Bounds along a uniform stretch of H₆⁴⁺ (2 × 3 ladder)

Two electrons move in the continuum around fixed nuclei: H(1), H(2) and H(3) are one row of a square grid of spacing R, and H(4), H(5) and H(6) lie beside them in that order. In atomic units Ĥ = h₁ + h₂ + 1/r₁₂ + 11.7228…/R, with h = −∇²/2 − 1/r_H(1) − 1/r_H(2) − 1/r_H(3) − 1/r_H(4) − 1/r_H(5) − 1/r_H(6), and the last term of Ĥ is the Coulomb energy among the centres. A third electron is also added, with its own h and repulsions. The point group is D2h, with H(1) at (−0.50, −1.00, 0)R and H(2) at (−0.50, 0, 0)R and the others placed by symmetry. Enclose the lowest singlet, triplet, doublet and quartet at R = 1.25, 2 and 3, and the two-electron levels between those sizes.

Bounds are rounded outwards (lower ones down, upper ones up), with a²L rounded down and the tangents' coefficients up. Gaps come from the printed numbers.

Certified lower bounds on the lowest few levels of h are:

R | 1ag | 1b₃u | 1b₂u | 2ag | 1b₁u
1.25 | −4.159 | −2.970 | −3.269 | −2.379 | −2.404
2 | −2.9008 | −2.3430 | −2.4510 | −2.0658 | −1.8373
3 | −2.1035 | −1.8527 | −1.8457 | −1.7011 | −1.4100

The electrons' repulsion is positive, so filling those levels gives a lower bound, called bare. Bazley's bound restores part of the repulsion, by the Cauchy–Schwarz inequality 1/r₁₂ ≥ (Q r₁₂ Q)⁻¹ on a set Q of orbital pairs. Correlated Gaussians give the upper bound. If that lies below Bazley's bound ρ on the next level of the same symmetry (or a later one, if several are treated together), their residual, weighted by the inverse kinetic energy, gives a third lower bound (Temple and Lehmann). The lowest singlet has no node and so is totally symmetric, while for other spins the lower bounds are taken over every symmetry and Gaussians are tried in the likeliest. The leading configurations' weights are uncertified. These first tables omit the Coulomb energy among the centres, and give in brackets the gap to the upper bound as a share of the trial function's mean electron repulsion W.

R | lowest singlet found | W | bare | Bazley | ρ | best enclosure
1.25 | ¹Ag (1ag)² 96% | 0.742 | −8.318 | −7.538 (5.0%) | −6.041 | [−7.5010480, −7.5009885] (0.0080%)
2 | ¹Ag (1ag)² 93% | 0.496 | −5.8016 | −5.2507 (3.6%) | −4.579 | [−5.233059, −5.232919] (0.028%)
3 | ¹Ag (1ag)² 86%, 1ag 2ag 6% | 0.339 | −4.2070 | −3.8094 (3.1%) | −3.511 | [−3.799372, −3.798884] (0.14%)

R | lowest triplet found | W | bare | Bazley | ρ | best enclosure
1.25 | ³B₂u 1ag 1b₂u 99% | 0.513 | −7.428 | −6.905 (2.2%) | −5.36 | [−6.8937314, −6.8936839] (0.0093%)
2 | ³B₂u 1ag 1b₂u 98% | 0.354 | −5.3518 | −4.9842 (2.2%) | −4.199 | [−4.9763422, −4.9762471] (0.027%)
3 | ³B₂u 1ag 1b₂u 96% | 0.249 | −3.9562 | −3.6850 (2.3%) | −3.332 | [−3.679442, −3.679149] (0.12%)

R | lowest doublet found | W | bare | Bazley | ρ | best enclosure
1.25 | ²B₂u | 1.830 | −11.587 | −9.664 (3.8%) | −8.418 | [−9.6163, −9.5939] (1.2%)
2 | ²B₂u | 1.240 | −8.2526 | −6.908 (3.0%) | −6.16 | [−6.908, −6.8703] (3.0%)
3 | ²B₂u | 0.841 | −6.0597 | −5.104 (2.7%) | −4.761 | [−5.104, −5.081] (2.7%)

R | lowest quartet found | W | bare | Bazley | ρ | best enclosure
1.25 | ⁴B₁g | 1.532 | −10.398 | −8.808 (2.1%) | −7.785 | [−8.7963, −8.7755] (1.4%)
2 | ⁴B₁g | 1.086 | −7.6948 | −6.552 (2.0%) | −5.839 | [−6.552, −6.5304] (2.0%)
3 | ⁴B₁g | 0.772 | −5.8019 | −4.973 (1.9%) | −4.645 | [−4.973, −4.9585] (1.9%)

R | triplet − singlet with Bazley's bounds | with the best
1.25 | [0.5959885, 0.6443161] | [0.6072571, 0.6073641]
2 | [0.248719, 0.2744529] | [0.2565768, 0.2568119]
3 | [0.113884, 0.130251] | [0.119442, 0.120223]

Scaling lengths by R turns R²Ĥ into a kinetic energy plus R times a fixed potential, so for the total energy R²E is concave. At each size a, adding the centres' unrounded energy gives totals L ≤ E ≤ U. Chords of a²L bound R²E from below, and the trial function, of kinetic energy T, gives the tangent a²T + a(U − T)R from above. U is raised by 0.0001, which covers the rounding of T for R ≥ a/2.

a | singlet [L, U] | T | a²L | tangent | halfway to the next size
1.25 | [1.8772, 1.8774] | 1.9250 | 2.9331 | 3.0079 − 0.0595R | E(1.625) ∈ [1.031, 1.095]
2 | [0.6283, 0.6287] | 1.1292 | 2.5132 | 4.5168 − 1.0010R | E(2.5) ∈ [0.278, 0.323]
3 | [0.1082, 0.1089] | 0.8032 | 0.9738 | 7.2288 − 2.0829R | —

a | triplet [L, U] | T | a²L | tangent | halfway to the next size
1.25 | [2.4845, 2.4847] | 2.3858 | 3.8820 | 3.7279 + 0.1237R | E(1.625) ∈ [1.405, 1.476]
2 | [0.8850, 0.8853] | 1.3573 | 3.5400 | 5.4292 − 0.9440R | E(2.5) ∈ [0.447, 0.491]
3 | [0.2281, 0.2286] | 0.9007 | 2.0529 | 8.1063 − 2.0163R | —